Lower bounds from smaller clusters, for d p p K⁻ K⁻

Five point charges move in continuous three-dimensional space, with H = Σ pᵢ²/2mᵢ + Σᵢ<ⱼ qᵢqⱼ/rᵢⱼ and ħ = 1. Particles 1 to 5 are d, p, p, K⁻, K⁻, with charges +1, +1, +1, −1, −1 and masses 17.75, 8.88, 8.88, 4.672, 4.672 in muon masses, so that energies are in muonic hartree. Only Coulomb forces act, and nothing decays. E is the bottom of the spectrum, at zero total momentum, with identical particles symmetric in space. Labels such as 14 name groups of particles. Bound E by splitting H.

Bounds are rounded outwards (lower ones down, upper ones up), with each ν in the sums over pairs rounded down. Gaps, and percentages of them, come from the printed numbers.

If H is split into pieces, E is at least the sum of their ground energies. An attraction −g/r with kinetic energy νk²/2, where the momentum k is conjugate to the separation, has the ground energy −g²/(2ν). An isolated pair has ν = 1/mᵢ + 1/mⱼ:
attracting pairs | g | ν | energy alone
14, 15 | 1 | 1/17.75 + 1/4.672 | −1.849
24, 25, 34, 35 | 1 | 1/8.88 + 1/4.672 | −1.531

Drop the repulsions (12, 13, 23, 45) and divide each particle's kinetic energy equally among its attractions. Rounded down, the pairs get ν₁₄ = ν₁₅ = 0.09951; ν₂₄ = ν₂₅ = ν₃₄ = ν₃₅ = 0.1276, so E ≥ −½[2 × 1/0.09951 + 4 × 1/0.1276] ≥ −25.724. Better, particle 1 gives 0.5 to 14 and 0.5 to 15; 2 gives 0.5 to 24 and 0.5 to 25; 3 gives 0.5 to 34 and 0.5 to 35; 4 gives 0.42 to 14, 0.29 to 24 and 0.29 to 34; 5 gives 0.42 to 15, 0.29 to 25 and 0.29 to 35. Then ν₁₄ = ν₁₅ = 0.1180; ν₂₄ = ν₂₅ = ν₃₄ = ν₃₅ = 0.1183, and E ≥ −½[2 × 1/0.1180 + 4 × 1/0.1183] ≥ −25.381.

At zero total momentum p₁ can be eliminated, and any combination Σcₙpₙ with cⱼ − cᵢ = 1 (and c₁ = 0) is conjugate to the separation of i and j. A semidefinite program picks
k₁₄ = 0.42p₂ + 0.42p₃ + p₄ + 0.281p₅, ν₁₄ = 0.1698
k₁₅ = 0.42p₂ + 0.42p₃ + 0.281p₄ + p₅, ν₁₅ = 0.1698
k₂₄ = −0.535p₂ + 0.009p₃ + 0.465p₄ − 0.112p₅, ν₂₄ = 0.1896
k₂₅ = −0.535p₂ + 0.009p₃ − 0.112p₄ + 0.465p₅, ν₂₅ = 0.1896
k₃₄ = 0.009p₂ − 0.535p₃ + 0.465p₄ − 0.112p₅, ν₃₄ = 0.1896
k₃₅ = 0.009p₂ − 0.535p₃ − 0.112p₄ + 0.465p₅, ν₃₅ = 0.1896
To three decimals, Σνk² is 0.168p₂² + 0.168p₃² + 0.27p₄² + 0.27p₅² + 0.113p₂·p₃ + 0.112p₂·p₄ + 0.112p₂·p₅ + 0.112p₃·p₄ + 0.112p₃·p₅ + 0.112p₄·p₅, and twice the kinetic energy is 0.169p₂² + 0.169p₃² + 0.27p₄² + 0.27p₅² + 0.113p₂·p₃ + 0.113p₂·p₄ + 0.113p₂·p₅ + 0.113p₃·p₄ + 0.113p₃·p₅ + 0.113p₄·p₅. Unrounded, the latter minus the former is positive semidefinite. So E ≥ −½[2 × 1/0.1698 + 4 × 1/0.1896] ≥ −16.438.

A triple can also keep part of a repulsion. Each takes a positive part of the kinetic form, which fixes its three ν (rounded here, with their shares of the isolated values; the rest of each is spent in triples that lack that pair). Its energy is at least inf (hφ)/φ for its Hamiltonian h and any φ > 0 (Barta). Here log φ is a polynomial of 255 terms in compactified distances, and Bernstein expansions verify the infimum. With optimized shares:
145: potential −0.23/r₁₄ − 0.23/r₁₅ + 0.28/r₄₅, with ν₁₄ = 0.05356 (20%), ν₁₅ = 0.05356 (20%), ν₄₅ = 0.00020 (0.047%). Its pair 14 alone would have −0.4938, and the triple is above −0.4968.
245 (and likewise 345): potential −0.29/r₂₄ − 0.29/r₂₅ + 0.36/r₄₅, with ν₂₄ = 0.08105 (25%), ν₂₅ = 0.08105 (25%), ν₄₅ < 0.00001. Its pair 24 alone would have −0.5188, and the triple is above −0.5203.
124 (and likewise 125, 134, 135): potential −0.385/r₁₄ − 0.43/r₂₄ + 0.5/r₁₂, with ν₁₄ = 0.09378 (35%), ν₂₄ = 0.11699 (36%), ν₁₂ = 0.00134 (0.79%). Its pair 14 alone would have −0.7903, and the triple is above −0.7991.
234 (and likewise 235): potential −0.28/r₂₄ − 0.28/r₃₄ + 0.5/r₂₃, with ν₂₄ = 0.07554 (23%), ν₃₄ = 0.07554 (23%), ν₂₃ < 0.00001. Its pair 24 alone would have −0.5189, and the triple is above −0.5197.
So E ≥ −0.4968 − 2 × 0.5203 − 4 × 0.7991 − 2 × 0.5197 ≥ −5.774.

From above, 300 correlated Gaussians give E ≤ −3.715, in ball arithmetic. Relative to that energy:
pieces | E ≥ | gap | seconds
pairs, equal shares | −25.724 | 592% | –
pairs, tuned shares | −25.381 | 583% | –
pairs, mixed momenta | −16.438 | 342% | 0.04
triples | −5.774 | 55% | 96
Thus −5.774 ≤ E ≤ −3.715, from the row for triples. Triples close 84% of the gap that pairs leave.

The rest is uncertified. The triples' own trial energies add up to −5.731, so up to about 2.1% of their gap comes from bounding them, and the rest from the splitting. With the repulsions dropped, the best triples would give about −15.9. In the Gaussian state the repulsion is 2.78 (12, 13), 1.16 (23) and 1.57 (45), or 43% of the pairs' gap of 12.723. Each triple's mean in that state exceeds its bound. The last column is the loss, relative to |E|, of the best splitting without that triple and its copies.
triple | mean | excess, over all copies | loss without it
145 | −0.3895 | 0.1073 | 9.4%
245 (×2) | −0.2798 | 0.4810 | 16%
124 (×4) | −0.6011 | 0.7920 | 95%
234 (×2) | −0.1808 | 0.6778 | 25%

The relaxations' optimal ⟨1/r⟩, beside the Gaussian state's:
pairs | coupling | pairs' optimum | triples' optimum | Gaussians
12, 13 | +1 | dropped | 0.15 | 1.39
14, 15 | −1 | 5.89 | 2.2 | 2.60
23 | +1 | dropped | under 0.01 | 1.16
24, 25, 34, 35 | −1 | 5.27 | 1.8 | 1.94
45 | +1 | dropped | 0.11 | 1.57